The monomer–dimer gas on the body-centred cubic lattice with second neighbours

The infinite body-centred cubic lattice with second neighbours has a site at each integer (r₁,r₂,r₃). Sites that differ by (1,0,0), (0,1,0), (0,0,1) or (1,1,1) share a bond of type 1, and those that differ by (1,1,0), (1,0,1) or (0,1,1) share a bond of type 2. Dimers cover bonds, no two sharing a site, with activity 2z on type 1 and z on type 2, where z = 2. Bound the pressure p = lim (ln Z)/N per site.

Bounds are rounded outwards (lower ones down, upper ones up), and the gaps between them come from the printed numbers.

By Heilmann–Lieb the matching polynomial's roots are real, with squares x ≤ 4×21 = 84, as a path continues along bonds of total weight at most 21. So p is the mean of g(x) = ½ ln(1 + 2x), whose derivatives alternate in sign. By Godsil, ⟨xᵏ⟩ counts closed walks of length 2k on the tree of self-avoiding paths, each outward step weighted by its activity over z.

From any site, the paths of 1, 2, … steps weigh 22, 446, 8758, 169142, and the closed walks of 2, 4, … steps 22, 22² + 8×2×20 + 6×21 = 930, 22³ + 2×22×446 + 8×2×20² + 6×21² + 8758 = 48076, then 2744410 and 166192692.
With twelve rings of 3 bonds per cell, of total weight 48, the mean first departs from that on the tree of all non-reversing paths at k = 3: 48364 − 6×48 = 48076.

For k = 0, 1, …, the moments mₖ = ⟨xᵏ⟩ begin 1, 22, 930, 48076, 2744410, 166192692, 10465603644, 677623075704. The means of (84 − x)xᵏ begin 62, 918, 30044, 1293974, 64337748, 3494582484.

A Gauss, Radau or Lobatto rule replaces the spectrum by a few weighted nodes with the same moments up to order K, fixing none, one or both ends of x's range as nodes. The others are the roots of a polynomial that is orthogonal under the weight which vanishes at those ends. The rule integrates a Hermite interpolant of g, whose remainder has one sign, so rules with a node at 0 give lower bounds and the others upper bounds.
K = 1: Lobatto gives (31/42) g(0) + (11/42) g(84), so p ≥ 0.671.
   Gauss gives g(22), so p ≤ 1.904.
K = 2: Radau gives (223/465) g(0) + (242/465) g(465/11), so p ≥ 1.157.
   Radau gives 0.8960 g(459/31) + (223/2145) g(84) ≈ 1.533 + 0.267, so p ≤ 1.800.
K = 3: Lobatto gives 0.4042 g(0) + 0.54707 g(32.728) + 0.048757 g(84) ≈ 0 + 1.14790 + 0.12506, so p ≥ 1.272.
   Gauss, from the roots of 223x² − 13808x + 96386, gives 0.6953 g(8.019) + 0.30472 g(53.900) ≈ 0.9857 + 0.7145, so p ≤ 1.701.
K = 4: Radau, from the roots of 48193x² − 3916585x + 60249881, gives 0.31377 g(0) + 0.49005 g(20.61) + 0.19618 g(60.66) ≈ 0 + 0.917 + 0.471, so p ≥ 1.388.
   Radau, from the roots of 255001x² − 13161499x + 71306549, gives 0.6211 g(6.151) + 0.3542 g(45.46) + 0.02471 g(84) ≈ 0.804 + 0.801 + 0.063, so p ≤ 1.668.

Gaps are relative to the last row's midpoint, p ≈ 1.54.
K | p ≥ | p ≤ | gap/p
5 | 1.426 | 1.630 | 13%
6 | 1.470 | 1.615 | 9.4%
7 | 1.485 | 1.596 | 7.2%
These rules and 7 exact moments took 2 s. The Mayer series begins 22 − 930 + 192304/3 − 5488820 ≈ −5.426×10⁶, with growing terms. Over a range of z, K = 7 gives:
z | p ≥ | p ≤
1/2 | 0.973 | 1.001
1 | 1.224 | 1.286
2 | 1.485 | 1.596
4 | 1.752 | 1.922
8 | 2.022 | 2.258
20 | 2.380 | 2.709

The covered share of the sites is ρ = ⟨zx/(1 + zx)⟩. Its derivatives in x alternate too, and the rules without the top node are Padé approximants. These are the first few.
ρ ≤ 22z/(1 + 22z) ≤ 0.9778
ρ ≥ 242z/(11 + 465z) ≥ 0.5143
ρ ≤ (4906z + 96386z²)/(223 + 13808z + 96386z²) ≤ 0.9564
ρ ≥ (1060246z + 41345380z²)/(48193 + 3916585z + 60249881z²) ≥ 0.6730
K = 7 gives 0.76 ≤ ρ ≤ 0.93. The Bethe approximation, which ignores rings, gives p ≈ 1.5524, and that is not excluded by the bounds.